Delsarte–Yudin bounds for 43 particles on the sphere S⁴ with the attractive–repulsive power law r⁴ − 8r

N = 43 classical particles lie on the unit sphere in ℝ⁵, and r is the chord between two. The energy E sums r⁴ − 8r over all 903 pairs, and E₀ is its minimum. Particles may coincide.

Bounds are rounded outwards (lower ones down, upper ones up). Gaps and the slack on the trial come from the printed bounds.

Write r⁴ − 8r as f(t), with t = x·y = 1 − r²/2. The zonal polynomials of S⁴ are P₁ = t, P₂ = (5t² − 1)/4, P₃ = (7t³ − 3t)/4, P₄ = (21t⁴ − 14t² + 1)/8, P₅ = (33t⁵ − 30t³ + 5t)/8, … By the addition theorem, each structure factor S_k = 1 + (2/43) Σ_pairs P_k(t) is a sum of squares. For h = Σ c_k P_k,
E = 924.5 c₀ − 21.5 h(1) + Σ_pairs (f − h) + 21.5 Σ_(k≥1) c_k S_k,
so E₀ ≥ 924.5 c₀ − 21.5 h(1) if h ≤ f and c₁, c₂, … ≥ 0. Numerically f = −6.17 − 1.90 P₁ + 4.75 P₂ + 0.767 P₃ + 0.469 P₄ + 0.319 P₅ + 0.233 P₆ + … The negative P₁ term rules out h = f.

Linear programs find h, and interval arithmetic proves h ≤ f. The dual optimum (uncertified) gives a particle w partners at each contact point t, and its first negative S_k shows the least degree worth trying next.
degree | t (w) with w ≥ 0.01 | f(t) | lower bound | next S_k ≤ −0.002 (k ≤ 20) | seconds
1 | 0.206 (42) | −7.56 | −6827 | S₂ = −7.3 | 0.01
2 | 0.425 (42) | −7.257 | −6552 | S₃ = −6.7 | 0.04
3 | 0.145 (29.4), 0.744 (12.6) | −7.537, −5.462 | −6245 | S₆ = −1.9 | 0.04
6 | 0.202 (33), 0.835 (9) | −7.559, −4.487 | −6234 | S₇ = −2.4 | 0.05
8 | 0.109 (25), 0.532 (11.5), 0.858 (5.5) | −7.504, −6.864, −4.183 | −6225 | S₁₀ = −0.37 | 0.06
11 | 0.101 (24), 0.469 (9.6), 0.693 (4.3), 0.874 (4.2) | −7.494, −7.116, −5.892, −3.952 | −6224 | – | 0.07

The best of 300 descents has, numerically, 11 kinds of site, with t from −0.33 to 0.789. Its S_k start 14, 1.2, 0.38, 1.2, 0.42, 0.016. Its verified energy gives −6224 ≤ E₀ ≤ −6118. Random positions average −5573, so the correlation energy (the amount that the upper bound saves) is 545. Relative to the correlation energy, the gap is 130% at degree 1, 80% at 2, 23% at 3, 21% at 6, 20% at 8 and 19% at 11.

A short certificate is exactly
h = −6.783 + 2.14 P₂ + 2.55 P₃ + 0.39 P₆,
with h ≤ f proved on 15 subintervals. It has h(1) = −1.703 against f(1) = 0, so E₀ ≥ −6235. Its slack on the trial is 117. From unrounded values, the S_k supply 67.2% of that, including S₂ (49.1%) and S₃ (18.0%). The table shares out the rest, assigning the trial's pairs to the nearest local minimum of f − h.
t | P₂, P₃, P₆ | f | h | pairs | share of slack
0.207 | −0.196, −0.14, −0.001 | −7.560 | −7.560 | 656 | 29.6%
0.835 | 0.622, 0.393, −0.095 | −4.487 | −4.489 | 247 | 3.2%

The same h gives E₀ ≥ −3.3915N² + 0.8515N for every N.
N | lower | upper
41 | −5667 | −5560
42 | −5947 | −5836
43 | −6235 | −6118
44 | −6529 | −6407
45 | −6830 | −6702